An exciton on an ionized donor in a trap: a lower bound from the local energy, built term by term

Particles 1 and 2 move with masses 1 and 4 and charges −1 and 1, around a fixed particle 3 of charge 1. The distances of 1 and 2 from 3 are a and b, and from each other u. Throughout, ∇² stands for Σ∇ᵢ²/mᵢ and ∇f·∇g for Σ∇ᵢf·∇ᵢg/mᵢ, summed over the moving particles. Harmonic traps of frequencies 1 and 2.5 pull 1 and 2 towards 3. E is the ground-state energy. In units with ħ = 1, in which the Coulomb energy of unit charges at unit distance is 1,
  H = −∇²/2 + V, with V = −1/a + 1/b − 1/u + a²/2 + 25b²/2.
A large variational calculation gives E ≈ 5.49449 (computed). The task is to prove a lower bound without a basis set.

The configurations are |a − b| ≤ u ≤ a + b. The cosines of the triangle's angles at 1, 2 and 3 are c₁ = (a² + u² − b²)/(2au), c₂ = (b² + u² − a²)/(2bu) and c = (a² + b² − u²)/(2ab). The lowest state is unique and has no nodes, so it is a function of a, b and u. With Δ = ∇²,
  |∇a|² = 1, |∇b|² = 1/4, |∇u|² = 5/4, ∇a·∇b = 0, ∇a·∇u = c₁, ∇b·∇u = c₂/4, Δa = 2/a, Δb = 1/(2b), Δu = 5/(2u).

The local energy of φ = exp(−S) is
  W = Hφ/φ = V + ΔS/2 − |∇S|²/2.
For any state ψ of this form, integration by parts gives ⟨ψ|H − W|ψ⟩ = ∫|∇ψ − ψ∇φ/φ|²/2 ≥ 0, so E ≥ inf W (Barta's inequality). Here S must be finite inside the region. It may have cusps, but no kink across a surface, which would add a delta function to W. W is concave in the coefficients of S, so optimizing them is a convex problem with one constraint for each configuration, and only a few constraints are active. Adding a multiple of f to S changes W at the rate Δf/2 − ∇S·∇f. It can raise the best bound by at most its coefficient times the sum of these rates, weighted by the active constraints' Lagrange multipliers. Limits are for ε → 0⁺. Where W diverges, the constraint is that its leading coefficient is not negative, and the rates are those of that coefficient. The rates use the printed coefficients. Multipliers and optimized values are only computed. The multipliers add up to 1, apart from those where W diverges, and negligible ones are left out. “Proved” means that W ≥ the bound, with its denominators cleared, was verified rigorously for all configurations by Bernstein subdivision. Proved bounds are rounded down, and the gaps and their percentages come from the bounds and E as printed.

Start with S = αa + βb + γu + δa² + ηb², for which
  W = (α − 1)/a + (β + 4)/(4b) + (5γ − 4)/(4u) − 5γ²/8 + 3δ + 3η/4 + a²/2 + 25b²/2 − (α + 2δa)²/2 − (β + 2ηb)²/8 − γc₁(α + 2δa) − γc₂(β + 2ηb)/4.
With η = 5, δ = 0.2, γ = 0.8, β = −2 and α = 1, E ≥ 4.69 is proved, which leaves a gap of 0.80 to the computed E.
At the optimum, the active constraints are:
  (1) a = 0.729, b = 0.387, u = 1.116 (in line on opposite sides of 3): multiplier 1
  (2) a = 0.5 + ε, b = 0.5, u = ε (particles 1 and 2 together): εW → 5γ/4 − 1, multiplier 1.3
  (3) a = ε, b = 1 + ε, u = 1 (particle 1 at 3, in line on the same side of 3): εW → α − 1, multiplier 0.68
  (4) a = ε, b = 1/ε + ε, u = 1/ε (particle 1 at 3, particle 2 far away, in line on the same side of 3): ε²W → 25/2 − η²/2, multiplier 0.05

Each new term comes from a scan of simple ones, with constants sized from the variational wave function. Every candidate in turn is added, with all the coefficients roughly optimized, and one is picked by how much of the gap it closes, with a penalty for a long Δf. The other candidates shown are sampled afterwards, favouring those that gain, but leaving out any that beat it or nearly tie. Pairs of the candidates shown are tried too, though some may be skipped. A pair is kept only if it looks clearly better than those tried that include the term picked and have no tiny coefficient. The search also tries dropping a term that it added earlier, or changing any constant in it. These tries are reported only when they are adopted.

Round 1. About 160 candidates are tried for a term ζf, including these:
  f = (u − a)²/(5 + a + u)², Δf = −4(u − a)/(a(5 + a + u)²) + 5(u − a)/(u(5 + a + u)²) + (9 − 8c₁)/(2(5 + a + u)²) − 4(u − a)²/(a(5 + a + u)³) − 5(u − a)²/(u(5 + a + u)³) − 2(u − a)/(5 + a + u)³ + 3(9 + 8c₁)(u − a)²/(2(5 + a + u)⁴).
  f = ln(0.3 + a² + b²), Δf = 15/(2(0.3 + a² + b²)) − 4a²/(0.3 + a² + b²)² − b²/(0.3 + a² + b²)².
  f = ln(2 + u), Δf = 5/(2u(2 + u)) − 5/(4(2 + u)²).
  f = (a − b)/(0.3 + u), Δf = 2/(a(0.3 + u)) − 1/(2b(0.3 + u)) − 5(a − b)/(2u(0.3 + u)²) + (c₂ − 4c₁)/(2(0.3 + u)²) + 5(a − b)/(2(0.3 + u)³).
  f = bu/(0.5 + b + u)², Δf = 5b/(2u(0.5 + b + u)²) + u/(2b(0.5 + b + u)²) + c₂/(2(0.5 + b + u)²) − b(10 + c₂)/(0.5 + b + u)³ − u(2 + c₂)/(0.5 + b + u)³ + 3bu(3 + c₂)/(0.5 + b + u)⁴.
With all the coefficients optimized again:
  f | rates at (1), (2), (3), (4) | weighted sum | best ζ | bound
  (u − a)²/(5 + a + u)² | −0.0080, −0.045, −0.065, 0 | −0.11 | −11 | 4.79
  ln(0.3 + a² + b²) | −0.99, 0, 0, 0 | −0.99 | −0.042 | 4.74
  ln(2 + u) | −0.59, 0.63, 0, 0 | 0.23 | 2.1 | 5.10
  (a − b)/(0.3 + u) | −0.44, 0, 0.77, 0 | 0.084 | no gain (meaning under about 1% of what is left to gain)
  bu/(0.5 + b + u)² | −0.046, 0.63, 0, 0 | 0.77 | no gain
Keep ln(2 + u), so that S = αa + βb + γu + δa² + ηb² + ζ ln(2 + u).
With ζ = 2, η = 5, δ = 0.37, γ = −0.19, β = −1.5 and α = 1, E ≥ 5.09 is proved, which leaves a gap of 0.40.
At the optimum, the active constraints are:
  (1) a = 0.69, b = 0.43, u = 1.12 (in line on opposite sides of 3): multiplier 0.5
  (2) a = 0.74, b = 0.38, u = 0.36 (in line on the same side of 3): multiplier 0.5
  (3) a = ε, b = 1 + ε, u = 1 (particle 1 at 3, in line on the same side of 3): εW → α − 1, multiplier 0.69
  (4) a = ε, b = 1/ε + ε, u = 1/ε (particle 1 at 3, particle 2 far away, in line on the same side of 3): ε²W → 25/2 − η²/2, multiplier 0.047

Round 2. About 150 candidates are tried for a term κf, including these:
  f = (a − b)², Δf = 15/2 − a/b − 4b/a.
  f = ln(0.5 + a² + u²), Δf = (27 + 22a² + 16b² + 18u²)/(1 + 2a² + 2u²)².
  f = b²/(0.5 + b), Δf = (3 + 6b + 4b²)/(1 + 2b)³.
  f = au/(a + b + u), Δf = (a⁴ + 10a³b − 2a³u + 13a²b² − a²u² − 8ab²u − 4b⁴ + 12b²u² + 8bu³)/(4abu(a + b + u)²).
With all the coefficients optimized again:
  f | rates at (1), (2), (3), (4) | weighted sum | best κ | bound
  (a − b)² | 1.1, 0.46, −2, −7 | −0.93 | no gain
  ln(0.5 + a² + u²) | −2.4, 0.071, 0, 0 | −1.2 | −0.080 | 5.14
  b²/(0.5 + b) | −0.087, 0.26, 0, 0 | 0.087 | 3.6 | 5.30
  au/(a + b + u) | −0.40, 0.50, 0.5, 0 | 0.40 | 0.30 | 5.19
Keep b²/(0.5 + b), so that S = αa + βb + γu + δa² + ηb² + ζ ln(2 + u) + κb²/(0.5 + b).
With κ = 3.6, ζ = 2.2, η = 4.8, δ = 0.39, γ = −0.28, β = −3.94 and α = 1, E ≥ 5.291 is proved, which leaves a gap of 0.20.
At the optimum, the active constraints are:
  (1) a = 0.64, b = 0.3, u = 0.34 (in line on the same side of 3): multiplier 0.491
  (2) a = 0.9, b = 0.59, u = 1.15 (99° apart as seen from 3): multiplier 0.41
  (3) a = 0.4, b = 0.6, u = 1 (in line on opposite sides of 3): multiplier 0.09
  (4) a = 0.31, b = 0.07, u = 0.24 (in line on the same side of 3): multiplier 0.009
  (5) a = ε, b = 1 + ε, u = 1 (particle 1 at 3, in line on the same side of 3): εW → α − 1, multiplier 0.6

Round 3. About 150 candidates are tried for a term νf, including these:
  f = au/(2 + a + u), Δf = 5a/(2u(2 + a + u)) + 2u/(a(2 + a + u)) + 2c₁/(2 + a + u) − a(5 + 2c₁)/(2 + a + u)² − 2u(2 + c₁)/(2 + a + u)² + au(9 + 8c₁)/(2(2 + a + u)³).
  f = au/(5 + a + u), Δf = 5a/(2u(5 + a + u)) + 2u/(a(5 + a + u)) + 2c₁/(5 + a + u) − a(5 + 2c₁)/(5 + a + u)² − 2u(2 + c₁)/(5 + a + u)² + au(9 + 8c₁)/(2(5 + a + u)³).
  f = a²/(b + u), Δf = 6/(b + u) − a²/(2b(b + u)²) − 5a²/(2u(b + u)²) − 4ac₁/(b + u)² + a²(3 + c₂)/(b + u)³.
  f = (a − b)/(2 + u), Δf = 2/(a(2 + u)) − 1/(2b(2 + u)) − 5(a − b)/(2u(2 + u)²) + (c₂ − 4c₁)/(2(2 + u)²) + 5(a − b)/(2(2 + u)³).
With all the coefficients optimized again:
  f | rates at (1), (2), (3), (4), (5) | weighted sum | best ν | bound
  au/(2 + a + u) | 0.39, −0.44, 0.13, 0.61, 0.33 | 0.23 | no gain
  au/(5 + a + u) | 0.25, −0.26, 0.10, 0.33, 0.17 | 0.13 | no gain
  a²/(b + u) | −3.5, 0.0024, 0.92, −4.3, 0 | −1.7 | −0.065 | 5.359
  (a − b)/(2 + u) | −0.86, −0.061, 0.40, −1.7, 0.33 | −0.23 | −0.44 | 5.330
Keep a²/(b + u), so that S = αa + βb + γu + δa² + ηb² + ζ ln(2 + u) + κb²/(0.5 + b) + νa²/(b + u).
With ν = −0.07, κ = 3, ζ = 2.4, η = 5, δ = 0.41, γ = −0.37, β = −3.79 and α = 1.02, E ≥ 5.354 is proved, which leaves a gap of 0.14.
At the optimum, the active constraints are:
  (1) a = 0.82, b = 0.48, u = 0.84 (75° apart as seen from 3): multiplier 0.7
  (2) a = 0.73, b = 0.24, u = 0.49 (in line on the same side of 3): multiplier 0.2
  (3) a = 0.21, b = 0.48, u = 0.69 (in line on opposite sides of 3): multiplier 0.1
  (4) a = ε, b = 1.9ε, u = 0.9ε (both at 3, in line on the same side of 3): the coefficient of 1/ε in W, multiplier 0.4
  (5) a = ε, b = 1/ε + ε, u = 1/ε (particle 1 at 3, particle 2 far away, in line on the same side of 3): ε²W → 25/2 − η²/2, multiplier 0.018

Round 4. About 150 candidates are tried for a term τf, including these:
  f = 1/(3 + a + b), Δf = −2/(a(3 + a + b)²) − 1/(2b(3 + a + b)²) + 5/(2(3 + a + b)³).
  f = u²/(a + b), Δf = 15/(2(a + b)) − 2u²/(a(a + b)²) − u²/(2b(a + b)²) − u(4c₁ + c₂)/(a + b)² + 5u²/(2(a + b)³).
  f = u²/(0.3 + a + b), Δf = 15/(2(0.3 + a + b)) − 2u²/(a(0.3 + a + b)²) − u²/(2b(0.3 + a + b)²) − u(4c₁ + c₂)/(0.3 + a + b)² + 5u²/(2(0.3 + a + b)³).
  f = 1/(0.3 + a + b), Δf = −2/(a(0.3 + a + b)²) − 1/(2b(0.3 + a + b)²) + 5/(2(0.3 + a + b)³).
  f = ab/(1 + a + b)², Δf = a/(2b(1 + a + b)²) + 2b/(a(1 + a + b)²) − 2a/(1 + a + b)³ − 8b/(1 + a + b)³ + 15ab/(2(1 + a + b)⁴).
  f = ab/(a + b), Δf = a/(2b(a + b)) + 2b/(a(a + b)) − a/(a + b)² − 4b/(a + b)² + 5ab/(2(a + b)³).
With all the coefficients optimized again:
  f | rates at (1), (2), (3), (4), (5) | weighted sum | best τ | bound
  1/(3 + a + b) | 0.0773, −0.00270, −0.170, −0.126, 0 | −0.014 | −0.20 | 5.361
  u²/(a + b) | −0.031, 1.1, −4.3, 1.4, 0 | 0.33 | 0.015 | 5.361
  u²/(0.3 + a + b) | −0.070, 0.87, −2.3, 0, 0 | −0.11 | −0.024 | 5.361
  1/(0.3 + a + b) | 0.75, 0.39, −1.4, −13, 0 | −4.7 | −0.018 | 5.396
  ab/(1 + a + b)² | −0.11, 0.081, 0.20, 0, 0 | −0.041 | −0.15 | 5.363
  ab/(a + b) | −0.42, 0.38, 0.71, 0.29, 0 | −0.031 | no gain
Keep 1/(0.3 + a + b), so that S = αa + βb + γu + δa² + ηb² + ζ ln(2 + u) + κb²/(0.5 + b) + νa²/(b + u) + τ/(0.3 + a + b).
With τ = −0.02, ν = −0.1, κ = 3.1, ζ = 2.2, η = 5, δ = 0.436, γ = −0.31, β = −3.905 and α = 1, E ≥ 5.392 is proved, which leaves a gap of 0.10.
At the optimum, the active constraints are:
  (1) a = 0.879, b = 0.494, u = 0.919 (79° apart as seen from 3): multiplier 0.597
  (2) a = 0.327, b = 0.19, u = 0.227 (43° apart as seen from 3): multiplier 0.21
  (3) a = 0.23, b = 0.45, u = 0.68 (in line on opposite sides of 3): multiplier 0.09
  (4) a = 1.2, b = 0.51, u = 1.27 (86° apart as seen from 3): multiplier 0.09
  (5) a = 0.52, b = 0.16, u = 0.36 (in line on the same side of 3): multiplier 0.008
  (6) a = 1.6, b = 1.8, u = 0.2 (in line on the same side of 3): multiplier 0.005
  (7) a = ε, b = 30 + ε, u = 30 (particle 1 at 3, in line on the same side of 3): εW → α − 100τ/91809 − 1, multiplier 0.17

Round 5. About 140 candidates are tried for a term ξf, including these:
  f = (u − a)/(0.5 + a + u), Δf = −2/(a(0.5 + a + u)) + 5/(2u(0.5 + a + u)) − 2(u − a)/(a(0.5 + a + u)²) − 5(u − a)/(2u(0.5 + a + u)²) − 1/(2(0.5 + a + u)²) + (9 + 8c₁)(u − a)/(2(0.5 + a + u)³).
  f = (a − b)².
  f = (u − a)/(0.5 + b), Δf = −2/(a(0.5 + b)) + 5/(2u(0.5 + b)) − (u − a)/(2b(0.5 + b)²) − c₂/(2(0.5 + b)²) + (u − a)/(2(0.5 + b)³).
  f = (u − a)/(0.2 + b), Δf = −2/(a(0.2 + b)) + 5/(2u(0.2 + b)) − (u − a)/(2b(0.2 + b)²) − c₂/(2(0.2 + b)²) + (u − a)/(2(0.2 + b)³).
  f = u(a − b)/(0.3 + a + b).
  f = ln(0.1 + a + b − u), Δf = 2/(a(0.1 + a + b − u)) + 1/(2b(0.1 + a + b − u)) − 5/(2u(0.1 + a + b − u)) − (5 − 4c₁ − c₂)/(2(0.1 + a + b − u)²).
With all the coefficients optimized again:
  f | best ξ | bound
  (u − a)/(0.5 + a + u) | 0.038 | 5.398
  (a − b)² | no gain
  (u − a)/(0.5 + b) | 0.042 | 5.403
  (u − a)/(0.2 + b) | 0.025 | 5.408
  u(a − b)/(0.3 + a + b) | 0.077 | 5.422
  ln(0.1 + a + b − u) | 0.0033 | 5.400
Keep u(a − b)/(0.3 + a + b), so that S = αa + βb + γu + δa² + ηb² + ζ ln(2 + u) + κb²/(0.5 + b) + νa²/(b + u) + τ/(0.3 + a + b) + ξu(a − b)/(0.3 + a + b).
With ξ = 0.08, τ = −0.02, ν = −0.05, κ = 3.2, ζ = 2.2, η = 4.93, δ = 0.425, γ = −0.316, β = −3.827 and α = 0.91, E ≥ 5.419 is proved, which leaves a gap of 0.075.

So far, S = 0.91a − 3.827b − 0.316u + 0.425a² + 4.93b² + 2.2 ln(2 + u) + 3.2b²/(0.5 + b) − 0.05a²/(b + u) − 0.02/(0.3 + a + b) + 0.08u(a − b)/(0.3 + a + b)
gives E ≥ 5.419. The gap is 9.4% of the first one. Optimized, all the terms give 5.422, and leaving out one that was added earlier would give:
  without ln(2 + u): 4.96
  without b²/(0.5 + b): 5.19
  without a²/(b + u): 5.409
  without 1/(0.3 + a + b): 5.362

The search went further. Those steps are left out, as each gained little or was not proved, but they did lead to a better bound. The best one proved is E ≥ 5.426, which leaves a gap of 0.068, and comes from
  S = 0.864a − 3.78b − 0.37u + 0.434a² + 4.965b² + 2.3 ln(2 + u) + 3.1b²/(0.5 + b) − 0.04a²/(b + u) − 0.03/(0.3 + a + b) + 0.11u(a − b)/(0.3 + a + b) + 0.03bu.